Bottom of the lowest band, from local energies, in a centred rectangular lattice with plane group c2mm

A particle in the infinite continuum has H = −∇² + V, where

V = 0.6 C₁
C₁ = cos x cos y

The coordinates are the phases bᵢ·r of the conventional cell's reciprocal basis, so ∇² = ∂x² + 2∂y², with energies in units of ħ²b₁²/2m. Reciprocal vectors G = (h, j) have integer entries with h + j even, and |G|² = h² + 2j². Bound the least energy E₀, which is measured from V's mean.

Bounds are rounded outwards (lower ones down, upper ones up). Percentages come from the printed numbers.

Term by term, V ≥ v = −(0.6×1) = −0.6. To improve on E₀ ≥ −0.6, write H = (∇ + ∇S)†·(∇ + ∇S) + ε, with S real and periodic. Here ε = V + ∇²S − |∇S|² is the local energy of exp(−S). The first term is nonnegative and annihilates exp(−S), so min ε ≤ E₀ ≤ max ε (Barta).

Build S from C₁. Each symmetrized wave C below has −∇²C = tC, so its coefficient in ∇Cᵢ·∇Cⱼ is that in CᵢCⱼ times (tᵢ + tⱼ − t)/2.

wave | t | size at most
C₁ | 3 | 1
C₂ = cos 2x | 4 | 1
C₃ = cos 2y | 8 | 1
C₄ = cos 2x cos 2y | 12 | 1

C₁² = 1/4 + (1/4) C₂ + (1/4) C₃ + (1/4) C₄, so |∇C₁|² = 3/4 + (1/4) C₂ − (1/4) C₃ − (3/4) C₄

For S = s₁C₁, ε has mean −0.75 s₁², and its terms include C₁ times 0.6 − 3 s₁.

The coefficient 0.2 would make ∇²S cancel V. Taking just that, S = 0.2 C₁ gives
ε = −0.03 − 0.01 C₂ + 0.01 C₃ + 0.03 C₄.
The waves add up to at most 0.05000 in size, so E₀ ≥ −0.0800.

Tuned for the true minimum, S = 0.19 C₁ gives
ε = −0.027075 + 0.03 C₁ − 0.009025 C₂ + 0.009025 C₃ + 0.027075 C₄.
At (0, π/2), ε ≈ −0.0722, and subdivision proves −0.0754 ≤ ε ≤ 0.031 everywhere.

Since min ε is concave in S, it can be maximized numerically, and then proved by subdivision. The listed waves join S in order of their terms' sizes in the last ε above. The shortfall is measured from the upper end of −0.02988814 ≤ E₀ ≤ −0.02988813, which Ritz's method and a Schur complement give in 513 fully symmetric functions (the ground state is positive, so it has that symmetry).

waves in S | rounded coefficient of C₁ | E₀ ≥ | relative shortfall | time
C₁ | 0.19 | −0.0754 | 152% | 14 ms
+ C₂, C₄ | 0.20 | −0.0398 | 33% | 14 ms
+ C₃ | 0.20 | −0.0322 | 7.7% | 33 ms
+ 4 more from the previous row's ε | 0.20 | −0.03001 | 0.41% | 51 ms
+ 8 more from the previous row's ε | 0.20 | −0.0298911 | 0.0099% | 87 ms

Second-order perturbation theory gives −0.6²×(1/4)/3 ≈ −0.03000, which is provably too low, by about 0.37% of |E₀|.

Scale V by λ, and compare the first row's bound and relative shortfall with those of the Schur complement on the 2 functions of least t, which lowers λV among the rest to a floor proved afresh for each λ. Barta's bounds use the unrounded coefficients.

λ | E₀ at most | floor of λV | rounded coefficient in S | Barta | Schur
1 | −0.02988813 | −0.6 | 0.19 | −0.0754 (152%) | −0.029913 (0.083%)
4 | −0.453 | −2.4 | 0.56 | −0.834 (84%) | −0.483 (6.6%)
16 | −4.73 | −9.6 | 1.3 | −5.76 (22%) | −7.76 (64%)

Barta's bound is the higher only at λ = 16.